Raising a lower bound with T1 and T2 operators, a few at a time: H₅⁻ on a square lattice with spacing 1.60 Å

H₅⁻, on the sites (0,2), (1,2), (2,0), (2,1), (2,2) of a square lattice with spacing 1.60 Å. We keep all 6 electrons, in 5 atom-centred combinations of ROHF/STO-6G orbitals of the triplet. They are 1 = s(H1), 2 = s(H2), 3 = s(H3), 4 = s(H4), 5 = s(H5).

Let a_p and b_p remove an up and a down electron from orbital p, and E_pq = a_p†a_q + b_p†b_q. Then H = Σ h_pq E_pq + ½ Σ (pq|rs) (E_pq E_rs − δ_qr E_ps) is defined by these rounded integrals, with h_pq = h_qp and (pq|rs) = (qp|rs) = (rs|pq). Any others are set to zero. That can drop small repulsion integrals, apart from their mean field, which we add to h. With that and the rounding, this H is only a model of the active space. Energies are in millihartree.
h11 = −1204, h22 = −1470, h33 = −1204, h44 = −1470, h55 = −1416, h12 = −102, h13 = −1, h14 = 1, h15 = 14, h23 = 1, h24 = −19, h25 = −99, h34 = −102, h35 = 14, h45 = −99
(11|11) = 790, (11|22) = 321, (11|33) = 116, (11|44) = 147, (11|55) = 163, (22|22) = 807, (22|33) = 147, (22|44) = 233, (22|55) = 321, (33|33) = 790, (33|44) = 321, (33|55) = 163, (44|44) = 807, (44|55) = 321, (55|55) = 805
(12|12) = 4, (25|25) = 4, (34|34) = 4, (45|45) = 4
(11|12) = −8, (11|15) = 2, (11|25) = −4, (22|12) = −8, (22|15) = −2, (22|24) = −3, (22|25) = −7, (33|34) = −8, (33|35) = 2, (33|45) = −4, (44|24) = −3, (44|34) = −8, (44|35) = −2, (44|45) = −7, (55|12) = −4, (55|25) = −8, (55|34) = −4, (55|45) = −8

E₀ is the lowest energy of this finite-basis H for N↑ = 4 up and N↓ = 2 down electrons. Write u_p = a_p†a_p and d_p = b_p†b_p for the occupations. ⟨H⟩ is linear in the moments, the expectation values of normal-ordered products, which make up the reduced density matrices (RDMs). As H is real, we can take the state to be real, so that a product and its adjoint have the same moment. Minimizing ⟨H⟩ over all values of the moments that meet a chosen set of necessary conditions is a semidefinite program, and gives a lower bound (the variational 2-RDM method, or bootstrap).

The N-representability conditions that we impose are:
- Sum rules: ⟨(N↑ − 4)X⟩ = ⟨(N↓ − 2)X⟩ = 0, where X is 1, a_p†a_q or b_p†b_q.
- The square O†O has ⟨O†O⟩ ≥ 0 for every real combination O of the operators in a chosen basis, so that their moment matrix ⟨A†B⟩ is positive semidefinite. It has a block for each way of changing N↑ and N↓: a†a (with b†b and 1), a†b, b†a, aa, ba, bb, a†a†, a†b†, b†b†, a, b, a† and b†. Complete blocks give the P (pair), Q (hole pair) and G (particle–hole) conditions.

For a cubic operator O, the three-body terms cancel in the anticommutator {O†, O} = O†O + OO†, which we take as its square. So ⟨{O†, O}⟩ ≥ 0 is one more condition on the same moments (Erdahl). Cubic operators in the basis get blocks of their own, with entries ⟨{A†, B}⟩. The blocks are a†aa (with b†ba), b†bb (with a†ba), a†bb and b†aa, which if complete give the T2 condition, and aaa, baa, bba and bbb, which give T1.

This H is small enough to diagonalize, so we do that first. To make a trial state, we take the main kets of the exact lowest state, and optimize and round their amplitudes. This trial state, which we don't normalize, gives an upper bound. In its kets, pq creates the singlet pair a_p†b_q† + a_q†b_p†, pp creates a_p†b_p†, and a lone p creates a_p†.
ψ = 100|24 55 1 3⟩ + 95|25 33 1 4⟩ − 93|22 45 1 3⟩ − 93|25 44 1 3⟩ − 81|13 55 2 4⟩ − 75|22 44 1 3⟩ + 74|11 45 2 3⟩ + 69|11 55 3 4⟩ − 69|33 55 1 2⟩ − 63|14 33 2 5⟩ − 59|13 22 4 5⟩ + 59|13 44 2 5⟩ − 51|11 44 3 5⟩ + 51|22 33 1 5⟩ + 45|11 44 2 3⟩ + 45|22 33 1 4⟩ + 42|11 23 4 5⟩ + 30|22 44 1 5⟩ − 30|22 44 3 5⟩ + 26|11 55 2 3⟩ + 26|22 55 3 4⟩ + 26|33 55 1 4⟩ − 26|44 55 1 2⟩ − 25|11 33 2 5⟩ + 25|11 33 4 5⟩ − 23|22 55 1 3⟩ − 23|44 55 1 3⟩ + 22|11 22 3 4⟩ − 22|33 44 1 2⟩ + 21|11 25 3 4⟩ − 21|11 44 2 5⟩ − 21|12 33 4 5⟩ + 21|22 33 4 5⟩ − 16|11 33 2 4⟩ − 16|12 44 3 5⟩ + 16|22 34 1 5⟩ + 6|11 22 3 5⟩ + 6|11 55 2 4⟩ − 6|33 44 1 5⟩ + 6|33 55 2 4⟩ − 5|22 55 1 4⟩ − 5|44 55 2 3⟩
Its energy is U ≈ −4502.439. The orbitals hold 1.18, 1.21, 1.18, 1.21 and 1.21 electrons, each rounded separately. By the gap we mean U minus the lower bound, and by a gain or loss a rise or fall of the lower bound. We also use E₀ to judge our progress and decide when to stop.

We start with every linear and quadratic operator in the basis. The bound is then −4508.10.

At each step we look for single operators or small groups that would rule out the current minimizer, and shortlist them, mainly by cheap estimates that use ψ. We try each candidate by solving again, and keep the one that raises the bound most per operator. Those that we show or work through are picked afterwards: the winner, and a sample that favours large gains and violations. Choices are made before rounding, and ties or very near ties are broken arbitrarily. Gains, losses and computed bounds follow from the rounded gaps, so a very small gain or loss shows as zero. Moments, matrix entries, weights and other diagnostics are each rounded from unrounded values, so they can disagree in the last digits, or show as zero when small. Numbers are computed in floating point unless they are called proved. Proved bounds are rounded outwards, and the windows between them come from the printed numbers. By the minimizer we mean the optimal moments, taken near their analytic centre if they aren't unique.

The dual solution is a certificate: it writes ⟨H⟩ as the bound plus nonnegative terms, such as weighted squares. A term's slack is its value in ψ, so the slacks add up to the gap and show where the bound, or ψ, falls short. In a tight certificate, an operator's square can therefore have a large weight only if the operator nearly annihilates ψ. A certificate's split into squares isn't unique, so squares that we quote in different places can come from different splits. If a square averages to −v at the minimizer, forcing it up to zero should raise the bound by about kv²/2, where k is its stiffness. A new operator often gains more than that, since it allows other squares too. One extra solve gives the stiffness of every square: 1/k = gᵀ(∇²Φ)⁻¹g, where g is the gradient of that average with respect to the independent moments, and Φ = −μ Σ log det is the interior-point solver's barrier, summed over the blocks and scalar inequalities, at the central path's point with μ = gap/200.

Step 1. The gap is 5.66. We try 12 candidates, and show 8.
The off-diagonal moments that lower the minimizer's energy most, relative to ψ, are ⟨a2†a4⟩ = −0.145 (−0.174 in ψ; coefficient −38 in ⟨H⟩, counting every term with this moment), ⟨a1†a2⟩ = 0.1348 (0.1315 in ψ; coefficient −204 in ⟨H⟩), ⟨a3†a4⟩ = 0.1348 (0.1315 in ψ; coefficient −204 in ⟨H⟩) and ⟨b1†b5⟩ = 0.046 (0.067 in ψ; coefficient 28 in ⟨H⟩).
add | lowest eigenvector of the enlarged matrix | eigenvalue −v | eigenvector's square in ψ | k | kv²/2 | gain
b2b1a1, b2b1a2 | 0.7 b2b1a2 − 0.7 b2b1a1 | −0.024 | 0.0088 | 5200 | 1.5 | 1.46
b2b1a1, b2b1a2, b5b4a2 | 0.7 b2b1a2 − 0.7 b2b1a1 + 0.1 b5b4a2 | −0.027 | 0.0068 | 5100 | 1.9 | 1.74
b2b1a1, b2b1a2, b5b1a5 | 0.7 b2b1a2 − 0.7 b2b1a1 − 0.2 b5b1a5 | −0.029 | 0.0024 | 6400 | 2.7 | 2.92
b2b1a2, b5b2a2 | 0.9 b2b1a2 − 0.4 b5b2a2 | −0.0030 | 0.015 | 6600 | 0.03 | 0.03
b4b3a3, b5b4a3 | 0.9 b4b3a3 − 0.3 b5b4a3 | −0.0085 | 0.0076 | 9600 | 0.35 | 0.32
b4b3a3, b5b2a4, b4b3a4 | 0.7 b4b3a4 − 0.7 b4b3a3 + 0.1 b5b2a4 | −0.027 | 0.0068 | 5100 | 1.9 | 1.74
b4b3a3, b4b3a4 | 0.7 b4b3a4 − 0.7 b4b3a3 | −0.024 | 0.0088 | 5200 | 1.5 | 1.46
b4b3a3, b4b3a4, b5b3a5 | 0.7 b4b3a4 − 0.7 b4b3a3 − 0.2 b5b3a5 | −0.029 | 0.0024 | 6400 | 2.7 | 2.92
We keep b2b1a1, b2b1a2 and b5b1a5. The new certificate has b5b1a5 in the square of b2b1a1 − 0.99 b2b1a2 + 0.36 b5b1a5, with weight 110.

Step 2. The gap is 2.741. We try 29 candidates, and show 10.
(a) The minimizer has ⟨d3⟩ = 0.334 (0.302 in ψ). For A = b4b3a4, B = b4b3a3 and C = b5b2a4,
⟨{A†, A}⟩ = 1 − ⟨u4⟩ − ⟨d3⟩ − ⟨d4⟩ + ⟨u4d3⟩ + ⟨u4d4⟩ + ⟨d3d4⟩ = 0.017
⟨{A†, B}⟩ = −⟨a3†a4⟩ + ⟨d3a3†a4⟩ + ⟨d4a3†a4⟩ = 0.030, ⟨{B†, B}⟩ = 1 − ⟨u3⟩ − ⟨d3⟩ − ⟨d4⟩ + ⟨u3d3⟩ + ⟨u3d4⟩ + ⟨d3d4⟩ = 0.018
⟨{A†, C}⟩ = ⟨b2†b5†b4b3⟩ = −0.031, ⟨{B†, C}⟩ = 0, ⟨{C†, C}⟩ = 1 − ⟨u4⟩ − ⟨d2⟩ − ⟨d5⟩ + ⟨u4d2⟩ + ⟨u4d5⟩ + ⟨d2d5⟩ = 0.17
So O = A − 0.9B + 0.2C has ⟨{O†, O}⟩ = −0.028, against 0.013 in ψ.
Adding b4b3a3, b5b2a4 and b4b3a4 would give the enlarged matrix the lowest eigenvalue −0.016, whose eigenvector's square has stiffness 5000, which suggests a gain of 0.64. They gain 0.785, and separately they gain 0.000, 0.021 and 0.000.
(b) The minimizer has ⟨d3⟩ = 0.334 (0.302 in ψ). For A = b4b3a3 and B = b4b3a4,
⟨{A†, A}⟩ = 1 − ⟨u3⟩ − ⟨d3⟩ − ⟨d4⟩ + ⟨u3d3⟩ + ⟨u3d4⟩ + ⟨d3d4⟩ = 0.018
⟨{A†, B}⟩ = −⟨a3†a4⟩ + ⟨d3a3†a4⟩ + ⟨d4a3†a4⟩ = 0.030, ⟨{B†, B}⟩ = 1 − ⟨u4⟩ − ⟨d3⟩ − ⟨d4⟩ + ⟨u4d3⟩ + ⟨u4d4⟩ + ⟨d3d4⟩ = 0.017
So O = A − B has ⟨{O†, O}⟩ = −0.025, against 0.017 in ψ.
Adding b4b3a3 and b4b3a4 would give eigenvalue −0.013 and stiffness 4900, so we expect 0.41. They gain 0.439, though neither helps alone.
(c) The minimizer has ⟨d3⟩ = 0.334 (0.302 in ψ). For A = b4b3a4, B = b4b3a3 and C = b5b3a5,
⟨{A†, A}⟩ = 1 − ⟨u4⟩ − ⟨d3⟩ − ⟨d4⟩ + ⟨u4d3⟩ + ⟨u4d4⟩ + ⟨d3d4⟩ = 0.017
⟨{A†, B}⟩ = −⟨a3†a4⟩ + ⟨d3a3†a4⟩ + ⟨d4a3†a4⟩ = 0.030, ⟨{B†, B}⟩ = 1 − ⟨u3⟩ − ⟨d3⟩ − ⟨d4⟩ + ⟨u3d3⟩ + ⟨u3d4⟩ + ⟨d3d4⟩ = 0.018
⟨{A†, C}⟩ = ⟨a4†b4†b5a5⟩ = 0.03, ⟨{B†, C}⟩ = ⟨a3†b4†b5a5⟩ = −0.02, ⟨{C†, C}⟩ = 1 − ⟨u5⟩ − ⟨d3⟩ − ⟨d5⟩ + ⟨u5d3⟩ + ⟨u5d5⟩ + ⟨d3d5⟩ = 0.15
So O = A − 0.9B − 0.2C has ⟨{O†, O}⟩ = −0.036, against 0.0054 in ψ.
Adding b4b3a3, b4b3a4 and b5b3a5 would give eigenvalue −0.018 and stiffness 6300, so we expect 1.0. They gain 1.697, and separately they gain 0.000, 0.000 and 0.046.
Gains from other candidates: b3b1a2 → 0.164; b5b1a2 → 0.203; b4b1a4 → 0.125; b5b1a4 → 0.138; b2b1a5 → 0.347; b3b1a5 → 0.353; b4b2a5 → 0.146.
We keep b4b3a3, b4b3a4 and b5b3a5.

Step 3. The gap is 1.044. We try 29 candidates, and show 10.
Slack in each block or other part of the certificate, leaving out any that rounds to zero: a†a 0.46, a†b 0.06, bb 0.04, a†b† 0.22, bba 0.26.
Terms with most slack, taking at most one from each block: the square of b2b1a2 + b4b3a4 − 0.96 b2b1a1 − 0.96 b4b3a3 + … with weight 90 has 0.26; the square of u5 + 0.97 d5 + 0.66 d2 − 2.64 + … with weight 66 has 0.25; the square of a1†b1† − a3†b3† − 0.82 a2†b2† + 0.82 a4†b4† + … with weight 119 has 0.11.
The minimizer has ⟨d1⟩ = 0.3048 (0.3019 in ψ) and ⟨u2d2⟩ = 0.259 (0.264 in ψ). For A = b2b1a2, B = b2b1a1, C = b5b1a5 and D = b3b1a5,
⟨{A†, A}⟩ = 1 − ⟨u2⟩ − ⟨d1⟩ − ⟨d2⟩ + ⟨u2d1⟩ + ⟨u2d2⟩ + ⟨d1d2⟩ = 0.02905
⟨{A†, B}⟩ = −⟨a1†a2⟩ + ⟨d1a1†a2⟩ + ⟨d2a1†a2⟩ = 0.02001, ⟨{B†, B}⟩ = 1 − ⟨u1⟩ − ⟨d1⟩ − ⟨d2⟩ + ⟨u1d1⟩ + ⟨u1d2⟩ + ⟨d1d2⟩ = 0.0265
⟨{A†, C}⟩ = ⟨a2†b2†b5a5⟩ = 0.0265, ⟨{B†, C}⟩ = ⟨a1†b2†b5a5⟩ = −0.0150, ⟨{C†, C}⟩ = 1 − ⟨u5⟩ − ⟨d1⟩ − ⟨d5⟩ + ⟨u5d1⟩ + ⟨u5d5⟩ + ⟨d1d5⟩ = 0.128
⟨{A†, D}⟩ = ⟨a2†b2†b3a5⟩ = −0.0157, ⟨{B†, D}⟩ = ⟨a1†b2†b3a5⟩ = 0.0002, ⟨{C†, D}⟩ = −⟨b3†b5⟩ + ⟨u5b3†b5⟩ + ⟨d1b3†b5⟩ = 0.023, ⟨{D†, D}⟩ = 1 − ⟨u5⟩ − ⟨d1⟩ − ⟨d3⟩ + ⟨u5d1⟩ + ⟨u5d3⟩ + ⟨d1d3⟩ = 0.163
So O = A − 0.9B − 0.3C + 0.15D has ⟨{O†, O}⟩ = −0.0011, against 0.0016 in ψ.
Adding b3b1a5 would give eigenvalue −0.0016 and stiffness 160000, so we expect 0.20. It gains 0.273.
Gains from other candidates: b4b3a1 and b2b1a3 → 0.166; b4b3a1, b2b1a3 and b5b2a4 → 0.223; b5b3a1 → 0.092; b4b1a2 → 0.075; b5b3a2 → 0.221; b3b1a4 → 0.031; b4b1a4 → 0.032; b5b1a4 → 0.221; b3b2a5 → 0.039.
We keep b3b1a5, which takes three electrons from s(H1), s(H3) and s(H5). The new certificate has b3b1a5 in the square of b2b1a2 − b4b3a4 − 0.92 b2b1a1 − 0.31 b5b1a5 + 0.23 b3b1a5 + …, with weight 97, and its cross terms with b3b1a5 supply 14 of the coefficient 28 of ⟨b3†b5⟩ in ⟨H⟩.

Step 4. The gap is 0.771. We try 32 candidates, and show 8.
Terms with most slack: the square of u5 + 0.93 d5 + 0.68 d2 − 2.57 + … with weight 67 has 0.23; the square of b2b1a2 − b4b3a4 − 0.92 b2b1a1 + 0.92 b4b3a3 + … with weight 97 has 0.10; the square of a2†b2† − a4†b4† − 0.97 a1†b1† + 0.97 a3†b3† + … with weight 109 has 0.06.
Off the diagonal, the energy is lowered most by ⟨a2†a4⟩ = −0.1708 (−0.1743 in ψ; coefficient −38 in ⟨H⟩), ⟨b1†b5⟩ = 0.0643 (0.0674 in ψ; coefficient 28 in ⟨H⟩), ⟨b3†b5⟩ = 0.0643 (0.0674 in ψ; coefficient 28 in ⟨H⟩) and ⟨b2†b4⟩ = 0.0296 (0.0279 in ψ; coefficient −38 in ⟨H⟩).
add | eigenvector | −v | in ψ | k | kv²/2 | gain
b5b2a2 | 0.6 b4b3a4 − 0.5 b4b3a3 + 0.4 b2b1a2 − 0.07 b5b2a2 + … | −0.00013 | 0.00046 | 1000000 | 0.008 | 0.010
b5b2a2, b4b1a5, b5b2a5 | 0.6 b5b2a5 − 0.6 b5b2a2 − 0.4 b4b1a5 − 0.2 b3b1a5 + … | −0.0036 | 0.0023 | 11000 | 0.071 | 0.111
b5b3a2 | 0.7 b4b3a4 − 0.6 b4b3a3 − 0.2 b5b3a5 + 0.06 b5b3a2 + … | −0.00055 | 0.00021 | 670000 | 0.10 | 0.072
b5b4a2 | 0.7 b2b1a2 − 0.6 b2b1a1 − 0.2 b4b3a3 + 0.05 b5b4a2 + … | −0.00030 | 0.00045 | 600000 | 0.027 | 0.027
b5b2a3 | 0.5 b2b1a2 − 0.5 b4b3a4 + 0.5 b4b3a3 + 0.05 b5b2a3 + … | −0.00025 | 0.00021 | 990000 | 0.031 | 0.058
b3b2a4 | 0.7 b4b3a4 − 0.6 b4b3a3 − 0.3 b2b1a1 + 0.05 b3b2a4 + … | −0.00017 | 0.00048 | 760000 | 0.011 | 0.012
b5b4a4, b3b2a5, b5b4a5 | 0.6 b5b4a5 − 0.6 b5b4a4 + 0.4 b3b2a5 + 0.2 b3b1a5 + … | −0.0036 | 0.0023 | 11000 | 0.071 | 0.111
b5b2a5 | 0.5 b2b1a2 − 0.5 b2b1a1 − 0.5 b4b3a4 + 0.04 b5b2a5 + … | −0.000084 | 0.00021 | 4800000 | 0.017 | 0.024
We keep b5b3a2, which takes three electrons from s(H2), s(H3) and s(H5).

Step 5. The gap is 0.699. We try 30 candidates, and show 6.
add | eigenvector | −v | in ψ | k | kv²/2 | gain
b5b4a1 | 0.7 b2b1a2 − 0.7 b2b1a1 − 0.2 b5b1a5 − 0.05 b5b4a1 + … | −0.00026 | 0.00039 | 600000 | 0.020 | 0.037
b5b4a3 | 0.6 b2b1a2 − 0.6 b2b1a1 + 0.4 b4b3a4 − 0.2 b5b4a3 + … | −0.00039 | 0.00019 | 800000 | 0.061 | 0.052
b5b1a4 | 0.7 b2b1a2 − 0.6 b2b1a1 + 0.2 b4b3a4 + 0.06 b5b1a4 + … | −0.00062 | 0.00010 | 770000 | 0.15 | 0.121
b2b1a5 | 0.7 b2b1a2 − 0.6 b2b1a1 − 0.2 b5b1a5 + 0.05 b2b1a5 + … | −0.00027 | 0.00042 | 870000 | 0.032 | 0.037
b5b2a5 | 0.6 b2b1a2 − 0.6 b2b1a1 + 0.3 b4b3a4 + 0.06 b5b2a5 + … | −0.00016 | 0.00038 | 1600000 | 0.020 | 0.022
b5b4a5 | 0.6 b2b1a2 − 0.6 b2b1a1 + 0.4 b4b3a4 − 0.06 b5b4a5 + … | −0.00019 | 0.00027 | 2200000 | 0.040 | 0.028
We keep b5b1a4, which takes three electrons from s(H1), s(H4) and s(H5).

Step 6. The gap is 0.578. We try 34 candidates, and show 5.
Slack by part: a†a 0.36, a†b 0.05, bb 0.01, a†b† 0.12, bba 0.04.
Terms with most slack: the square of u5 + 0.94 d5 + 0.72 d2 − 2.65 + … with weight 63 has 0.19; the square of a1†b1† − a3†b3† − 0.91 a2†b2† + 0.91 a4†b4† + … with weight 118 has 0.07.
Off the diagonal, the energy is lowered most by ⟨a2†a4⟩ = −0.169 (−0.174 in ψ; coefficient −38 in ⟨H⟩), ⟨b2†b4⟩ = 0.0303 (0.0279 in ψ; coefficient −38 in ⟨H⟩), ⟨b1†b5⟩ = 0.0644 (0.0674 in ψ; coefficient 28 in ⟨H⟩) and ⟨b3†b5⟩ = 0.0644 (0.0674 in ψ; coefficient 28 in ⟨H⟩).
add | eigenvector | −v | in ψ | k | kv²/2 | gain
b4b2a1, b5b2a2, b5b4a4, b4b2a5, b5b2a5 | 0.8 b5b2a2 − 0.5 b5b2a5 − 0.3 b4b2a5 − 0.2 b5b4a4 + … | −0.0057 | 0.00048 | 13000 | 0.21 | 0.299
b4b2a1, b5b2a2, b4b2a5, b5b2a5 | 0.7 b5b2a2 − 0.6 b5b2a5 + 0.2 b5b1a4 − 0.2 b4b2a5 + … | −0.0052 | 0.00063 | 13000 | 0.18 | 0.214
b4b2a1, b5b2a2, b5b2a5 | 0.7 b5b2a2 − 0.6 b5b2a5 + 0.3 b5b1a4 − 0.2 b4b2a1 + … | −0.0035 | 0.0014 | 15000 | 0.092 | 0.114
b5b4a1, b5b2a3 | 0.5 b2b1a2 − 0.5 b4b3a4 − 0.5 b2b1a1 + 0.5 b4b3a3 + … | −0.00017 | 0.000082 | 680000 | 0.010 | 0.017
b4b2a3, b5b3a4, b5b4a4, b4b1a5, b5b4a5 | 0.7 b5b4a5 − 0.5 b5b4a4 − 0.2 b5b3a4 − 0.2 b5b3a2 + … | −0.0055 | 0.00036 | 12000 | 0.18 | 0.254
We keep b4b2a1, b5b2a2, b5b4a4, b4b2a5 and b5b2a5. The new certificate has b4b2a5 in the square of b5b2a2 − 0.52 b4b2a5 − 0.5 b5b4a4 − 0.41 b5b2a5 + …, with weight 82, and its cross terms with b4b2a5 supply −36 of the coefficient −198 of ⟨b4†b5⟩ in ⟨H⟩.

With 14 operators added, the bound is −4502.718 and the gap is 0.279. We stop here, because little is left to gain in this way.

To judge what completing one block would gain, we can add up kv²/2 over the negative eigenvectors that it would have at the last minimizer:
block | lowest eigenvalue | Σ kv²/2 | gain
a†aa | −0.0029 | 0.81 | 0.213
b†bb | −0.0028 | 1.2 | 0.222
a†bb | −0.0014 | 0.056 | 0.063
b†aa | 0.0026 | 0 | 0.000
aaa | 0.059 | 0 | 0.000
baa | 0 | 0 | 0.000
bba | −0.0037 | 0.49 | 0.222
bbb | 0 | 0 | 0.000
Completing every cubic block would leave a gap of 0.057.

To see which of the first 5 choices still matter, we take each out of the final basis in turn:
operators | gain when added | loss if removed now
b2b1a1, b2b1a2, b5b1a5 | 2.92 | 1.355
b4b3a3, b4b3a4, b5b3a5 | 1.697 | 0.989
b3b1a5 | 0.273 | 0.130
b5b3a2 | 0.072 | 0.059
b5b1a4 | 0.121 | 0.068

A cheaper search takes the candidate with the highest score per operator at each step, without trying the others. Let −v be the lowest eigenvalue that the candidate's block would have at the minimizer, and s the average in ψ of that eigenvector's square. From the same start, each score picks up to 14 operators, and stops sooner if it finds no candidate that fits. These are its picks, and the gap after each:
By the violation v: b2b1a1 and b2b1a2 → 4.20; b4b3a3 and b4b3a4 → 3.38; b5b2a1 → 2.382; b5b4a3 → 1.464; b5b1a5 → 1.351; b5b3a5 → 1.021; b3b1a5 → 0.702; b5b2a2, b4b1a5 and b5b2a5 → 0.567; b5b4a2 → 0.474; b5b1a2 → 0.412.
By the relative violation v/(v + s): b2b1a1 and b2b1a2 → 4.20; b5b2a1 → 2.990; b5b1a5 → 2.677; b3b1a5 → 2.388; b5b1a4 → 2.254; b5b2a2 → 2.166; b4b1a2 → 2.106; b5b2a5 → 1.761; b5b1a1 → 1.231; b4b3a5 → 0.889; b2b1a5 → 0.807; b5b4a2 → 0.746; b5b1a2 → 0.679.
By their product v²/(v + s): b2b1a1 and b2b1a2 → 4.20; b5b1a5 → 2.741; b5b2a3, b4b3a3 and b4b3a4 → 1.970; b5b3a5 → 1.033; b3b1a5 → 0.713; b4b1a2, b5b2a2, b4b1a5 and b5b2a5 → 0.520; b5b4a4 and b4b2a5 → 0.375.
By the estimate kv²/2, capped at gap × v/(v + s): b2b1a1, b2b1a2 and b5b1a5 → 2.741; b3b1a5 → 2.388; b4b3a3, b4b3a4 and b5b3a5 → 0.771; b5b1a4 → 0.699; b5b3a2 → 0.578; b4b2a1, b5b2a2, b4b2a5 and b5b2a5 → 0.364; b4b3a1 → 0.318.
The search above, which also tried larger groups, left 0.279 after 14 operators.

The sum-of-squares certificate for the conditions that we chose, rounded to rational numbers and verified in exact arithmetic, proves E₀ ≥ −4502.719. These are some of its main squares:
weight | operator | slack
427 | a5†b5† + 0.22 a2†b5† + 0.17 a5†b4† + 0.16 a4†b5† + … | 0.014
177 | a2†b5 − 0.58 a2†b4 + 0.39 a5†b5 + 0.21 a2†b1 + … | 0.002
60 | u4 + 0.69 u3 + 0.59 u5 − 2.43 + … | 0.030
133 | b2b1a2 − 0.89 b2b1a1 − 0.43 b4b3a3 + 0.41 b4b3a4 + … | 0.024
85 | b4b3a4 − 0.91 b4b3a3 − 0.33 b5b3a5 + 0.16 b5b2a2 + … | 0.012
77 | b5b2a2 − 0.51 b4b2a5 − 0.49 b5b4a4 − 0.42 b5b2a5 + … | 0.029
To see why a2†b4 and a2†b5 go together, note that a2†b4|25 44 1 3⟩ = −a2†b5|24 55 1 3⟩ and a2†b4|12 44 3 5⟩ = −a2†b5|24 55 1 3⟩. In ψ, |25 44 1 3⟩, |12 44 3 5⟩ and |24 55 1 3⟩ have amplitudes −93, −16 and 100, so they cancel in a2†b4 − 1.1 a2†b5. Its square averages to 0.014 in ψ, against 0.090 for a2†b4 alone.

With the trial state, we have proved −4502.719 ≤ E₀ ≤ −4502.439, a window of 0.280. Our earlier diagonalization gave E₀ ≈ −4502.496, so the lower bound is off by 0.223 and the upper by 0.057.